Exact dimer ground states of a spin-½ chain with two dimers per cell

Each cell n ∈ ℤ has spins aₙ, bₙ, cₙ and dₙ of length ½ (ħ = 1), in that order. With Tₙ = aₙ + bₙ and Uₙ = cₙ + dₙ,

H = D + λV, D = Σₙ [0.5 Tₙ² + 0.5 Uₙ²], V = Σₙ [cₙ·Tₙ − bₙ·Uₙ + aₙ₊₁·Uₙ].

Singlets on these dimers have energy 0. Bracket the range −λ₋ ≤ λ ≤ λ₊ in which no state is lower.

Bounds are rounded outwards (lower ones down, upper ones up), but values after ≈ are rounded to the nearest. Percentages come from the printed bounds.

If C is a spin, or a sum of spins, outside a dimer of total spin T, and has length at most ℓ, then −r T²/2 ≤ C·T ≤ ℓ T²/2, with r = 1 for ℓ = ½ and ℓ + 1 otherwise, the triplet being the worst case. H ≥ 0 as long as each dimer's term in D pays for its terms in λV.

For λ > 0, the terms of V, grouped by dimer, obey cₙ·Tₙ ≥ −Tₙ²/2 and aₙ₊₁·Uₙ − bₙ·Uₙ ≥ −(1 + 1/2) Uₙ²/2, so λ₊ ≥ 2/3. H is also the sum of the translates of

0.5 T₂² + 0.28 U₁² + 0.22 U₂² + λ[c₂·T₂ − b₂·U₂ + a₂·U₁],

which on c₁…d₂ first turns negative at |λ| = 1.1223 for total spin 0, 0.93597 for 1 and 1.0052 for 2 (and no sooner for any other), so λ₊ ≥ 0.935.

Any state with ⟨λV⟩ < 0 wins once |λ| > ⟨D⟩/|⟨V⟩|. Trial states that gained little or nothing are left out. As a product state that repeats every two cells, couple b₁ + c₁ (spin 1) with a₁ to total spin ½, pointing up, so that, for example, ⟨a₁·b₁⟩ = −1/2, ⟨bᶻ₁⟩ = 1/3 and ⟨aᶻ₁⟩ = −1/6; likewise d₁ + b₂ with a₂, pointing up; couple c₂ with d₂ to a singlet, so that ⟨c₂·d₂⟩ = −3/4. Per cell this has ⟨D⟩ = 49/72 and ⟨V⟩ = −7/12, so λ₊ ≤ 7/6 ≈ 1.1667. The best state of a finite run, with singlets elsewhere, gives λ₊ ≤ 1.0498 on a₁…b₂ (total spin 1), 1.0001 on a₁…d₂ (1), 0.9918 on a₁…b₃ (1) and 0.9903 on a₁…d₃ (1). Matrix-product states of bond dimension χ give λ₊ ≤ 0.87490/0.88457 ≤ 0.9891 (χ = 16). The shares printed above for c₁…d₂ are rounded, so its optimized bound below is higher. Sharing each term among its copies in a cluster, equally or optimally, gives these lower bounds on λ₊:

best cluster tried of each length | equal shares | optimized | short of 0.9891 by | time
a₁…a₂ | 0.758 | 0.758 | 23% | 0.02 s
c₁…d₂ | 0.887 | 0.936 | 5.4% | 0.02 s
b₁…d₂ | 0.726 | 0.939 | 5.1% | 0.03 s
a₁…d₂ | 0.663 | 0.942 | 4.8% | 0.04 s
a₁…a₃ | 0.758 | 0.942 | 4.8% | 0.07 s
c₁…d₃ | 0.796 | 0.965 | 2.4% | 0.2 s
b₁…d₃ | 0.814 | 0.966 | 2.3% | 0.8 s
a₁…d₃ | 0.799 | 0.966 | 2.3% | 4 s

So 0.966 ≤ λ₊ ≤ 0.9891. The lower bound comes from the row b₁…d₃, and the upper from the state with χ = 16, by separate certificates that are not printed.

For λ < 0, the terms of −V, grouped by dimer, obey −cₙ·Tₙ ≥ −(1/2) Tₙ²/2 and bₙ·Uₙ − aₙ₊₁·Uₙ ≥ −(1 + 1/2) Uₙ²/2, so λ₋ ≥ 2/3. H is also the sum of the translates of

0.5 T₁² + 0.5 U₁² + λ[c₁·T₁ − b₁·U₁ + a₂·U₁],

which on a₁…a₂ first turns negative at |λ| = 1.7583 for total spin ½, 1.0297 for 3/2 and 4.0000 for 5/2, so λ₋ ≥ 1.029.

As a product state that repeats every two cells, couple b₁ with d₁ to a singlet, so that ⟨b₁·d₁⟩ = −3/4; couple a₂ + d₂ (spin 1) with b₂ to total spin ½, pointing up, so that, for example, ⟨a₂·b₂⟩ = −1/2, ⟨aᶻ₂⟩ = 1/3 and ⟨bᶻ₂⟩ = −1/6; point a₁, c₁, c₂ up. Per cell this has ⟨D⟩ = 4/3 and ⟨V⟩ = 9/8, so λ₋ ≤ 32/27 ≈ 1.1852. Finite runs give λ₋ ≤ 1.1831 on a₁…b₂ (total spin 1), 1.1518 on a₁…d₂ (1), 1.1159 on a₁…b₃ (2) and 1.1038 on a₁…d₃ (2). Matrix-product states give λ₋ ≤ 1.3578/1.2836 ≤ 1.0579 (χ = 4) and 1.3231/1.2546 ≤ 1.0546 (χ = 8). Clusters give these lower bounds on λ₋:

best cluster tried of each length | equal shares | optimized | short of 1.0546 by | time
a₁…a₂ | 1.029 | 1.029 | 2.4% | 0.02 s
d₁…a₃ | 1.029 | 1.029 | 2.4% | 0.02 s
c₁…a₃ | 0.796 | 1.035 | 1.9% | 0.04 s
a₁…d₂ | 0.884 | 1.043 | 1.1% | 0.05 s
a₁…a₃ | 1.029 | 1.0466 | 0.76% | 0.08 s
d₁…a₄ | 1.029 | 1.0466 | 0.76% | 0.2 s
c₁…a₄ | 0.8899 | 1.0466 | 0.76% | 0.8 s
a₁…d₃ | 0.960 | 1.0499 | 0.45% | 5 s

So 1.0499 ≤ λ₋ ≤ 1.0546. The lower bound comes from the row a₁…d₃, and the upper from the state with χ = 8, by separate certificates that are not printed.